The curvature of the energy in N for the spin-1/2 XXZ model on an open chain of five sites

The bonds ⟨ij⟩ are 1–2, 2–3, 3–4, 4–5. H = Σ J [SᵢˣSⱼˣ + SᵢʸSⱼʸ + Δ SᵢᶻSⱼᶻ], in the sector whose total Sᶻ is N below its maximum. With E(N) the lowest eigenvalue, is G = E(N + 1) + E(N − 1) − 2E(N) positive?
  (a) N = 2; J = 4; Δ = 0
  (b) N = 2; J = 4; Δ = 1

Bounds are rounded outwards (lower ones down, upper ones up). Percentages come from the rounded numbers as printed.

(a) Take N = 1. Turn sites 2 and 4 by π about z, which reverses the sign of the transverse terms (Marshall). No off-diagonal element is positive, so by Perron–Frobenius some ground state is nonnegative and has every symmetry. Up to the site permutation (1 5)(2 4), the amplitudes (with their weights) are ψ₁ on ↓↑↑↑↑ (2), ψ₂ on ↑↓↑↑↑ (2), ψ₃ on ↑↑↓↑↑ (1). The weight w counts the configurations that share an amplitude. H is symmetric for the squared norm Σ wψ², and ⟨H⟩ = Σ wψ(Hψ)/Σ wψ². On the amplitudes, H acts as
  (Hψ)₁ = −2ψ₂
  (Hψ)₂ = −2ψ₁ − 2ψ₃
  (Hψ)₃ = −4ψ₂
For any positive ψ, the lowest level is a weighted average of the entry-by-entry ratios Hψ/ψ, as the overlap of ψ with that nonnegative ground state shows. So the least ratio is a lower bound (Barta), while ⟨H⟩ is an upper bound. ψ = (15, 26, 30) gives Hψ = (−52, −90, −104), with ratios of about −3.47, −3.46, −3.47. The least gives E(1) ≥ −52/15 ≥ −3.4667, and ⟨H⟩ = (−1560 − 4680 − 3120)/(450 + 1352 + 900) = −4680/1351 ≤ −3.4641.

Take N = 2. The amplitudes (with their weights) are ψ₁ on ↓↓↑↑↑ (2), ψ₂ on ↓↑↓↑↑ (2), ψ₃ on ↓↑↑↓↑ (2), ψ₄ on ↓↑↑↑↓ (1), ψ₅ on ↑↓↓↑↑ (2), ψ₆ on ↑↓↑↓↑ (1). Now
  (Hψ)₁ = −2ψ₂
  (Hψ)₂ = −2ψ₁ − 2ψ₃ − 2ψ₅
  (Hψ)₃ = −2ψ₂ − 2ψ₄ − 2ψ₆
  (Hψ)₄ = −4ψ₃
  (Hψ)₅ = −2ψ₂ − 2ψ₆
  (Hψ)₆ = −4ψ₃ − 4ψ₅
ψ = (7, 19, 26, 19, 19, 33) gives Hψ = (−38, −104, −142, −104, −104, −180), with ratios of about −5.43, −5.47, −5.46, −5.47, −5.47, −5.45. The least gives E(2) ≥ −104/19 ≥ −5.4737, and ⟨H⟩ = (−532 − 3952 − 7384 − 1976 − 3952 − 5940)/(98 + 722 + 1352 + 361 + 722 + 1089) = −989/181 ≤ −5.4640.

Take N = 3. The amplitudes (with their weights) are ψ₁ on ↓↓↓↑↑ (2), ψ₂ on ↓↓↑↓↑ (2), ψ₃ on ↓↓↑↑↓ (2), ψ₄ on ↓↑↓↓↑ (2), ψ₅ on ↓↑↓↑↓ (1), ψ₆ on ↑↓↓↓↑ (1). Now
  (Hψ)₁ = −2ψ₂
  (Hψ)₂ = −2ψ₁ − 2ψ₃ − 2ψ₄
  (Hψ)₃ = −2ψ₂ − 2ψ₅
  (Hψ)₄ = −2ψ₂ − 2ψ₅ − 2ψ₆
  (Hψ)₅ = −4ψ₃ − 4ψ₄
  (Hψ)₆ = −4ψ₄
ψ = (7, 19, 19, 26, 33, 19) gives Hψ = (−38, −104, −104, −142, −180, −104), with ratios of about −5.43, −5.47, −5.47, −5.46, −5.45, −5.47. The least gives E(3) ≥ −104/19 ≥ −5.4737, and ⟨H⟩ = (−532 − 3952 − 3952 − 7384 − 5940 − 1976)/(98 + 722 + 722 + 1352 + 1089 + 361) = −989/181 ≤ −5.4640.

Hence G ≥ −5.4737 − 3.4667 − 2·(−5.464) = 1.9876 and G ≤ −5.464 − 3.4641 − 2·(−5.4737) = 2.0193, a range of 1.6% of the uncertified numerical value 2.000. So G > 0, and at any chemical potential μ strictly between −1.9973 and −0.0097, E − μN is lower at N = 2 than at 1 or 3.

(b) Take N = 1. Up to the site permutation (1 5)(2 4), the amplitudes (with their weights) are ψ₁ on ↓↑↑↑↑ (2), ψ₂ on ↑↓↑↑↑ (2), ψ₃ on ↑↑↓↑↑ (1). Now
  (Hψ)₁ = 2ψ₁ − 2ψ₂
  (Hψ)₂ = −2ψ₁ − 2ψ₃
  (Hψ)₃ = −4ψ₂
ψ = (5, 13, 16) gives Hψ = (−16, −42, −52), with ratios of about −3.2, −3.23, −3.25. The least gives E(1) ≥ −13/4 = −3.25, and ⟨H⟩ = (−160 − 1092 − 832)/(50 + 338 + 256) = −521/161 ≤ −3.2360.

Take N = 2. The amplitudes (with their weights) are ψ₁ on ↓↓↑↑↑ (2), ψ₂ on ↓↑↓↑↑ (2), ψ₃ on ↓↑↑↓↑ (2), ψ₄ on ↓↑↑↑↓ (1), ψ₅ on ↑↓↓↑↑ (2), ψ₆ on ↑↓↑↓↑ (1). Now
  (Hψ)₁ = 2ψ₁ − 2ψ₂
  (Hψ)₂ = −2ψ₁ − 2ψ₂ − 2ψ₃ − 2ψ₅
  (Hψ)₃ = −2ψ₂ − 2ψ₃ − 2ψ₄ − 2ψ₆
  (Hψ)₄ = −4ψ₃
  (Hψ)₅ = −2ψ₂ − 2ψ₆
  (Hψ)₆ = −4ψ₃ − 4ψ₅ − 4ψ₆
ψ = (3, 14, 23, 12, 14, 40) gives Hψ = (−22, −108, −178, −92, −108, −308), with ratios of about −7.33, −7.71, −7.74, −7.67, −7.71, −7.7. The least gives E(2) ≥ −178/23 ≥ −7.7392, and ⟨H⟩ = (−132 − 3024 − 8188 − 1104 − 3024 − 12320)/(18 + 392 + 1058 + 144 + 392 + 1600) = −6948/901 ≤ −7.7114.

Take N = 3. The amplitudes (with their weights) are ψ₁ on ↓↓↓↑↑ (2), ψ₂ on ↓↓↑↓↑ (2), ψ₃ on ↓↓↑↑↓ (2), ψ₄ on ↓↑↓↓↑ (2), ψ₅ on ↓↑↓↑↓ (1), ψ₆ on ↑↓↓↓↑ (1). Now
  (Hψ)₁ = 2ψ₁ − 2ψ₂
  (Hψ)₂ = −2ψ₁ − 2ψ₂ − 2ψ₃ − 2ψ₄
  (Hψ)₃ = −2ψ₂ − 2ψ₅
  (Hψ)₄ = −2ψ₂ − 2ψ₄ − 2ψ₅ − 2ψ₆
  (Hψ)₅ = −4ψ₃ − 4ψ₄ − 4ψ₅
  (Hψ)₆ = −4ψ₄
ψ = (3, 14, 14, 23, 40, 12) gives Hψ = (−22, −108, −108, −178, −308, −92), with ratios of about −7.33, −7.71, −7.71, −7.74, −7.7, −7.67. The least gives E(3) ≥ −178/23 ≥ −7.7392, and ⟨H⟩ = (−132 − 3024 − 3024 − 8188 − 12320 − 1104)/(18 + 392 + 392 + 1058 + 1600 + 144) = −6948/901 ≤ −7.7114.

Hence G ≥ −7.7392 − 3.25 − 2·(−7.7114) = 4.4336 and G ≤ −7.7114 − 3.236 − 2·(−7.7392) = 4.531, a range of 2.2% of the numerical value 4.475. So G > 0, and at any chemical potential μ strictly between −4.4614 and −0.0278, E − μN is lower at N = 2 than at 1 or 3.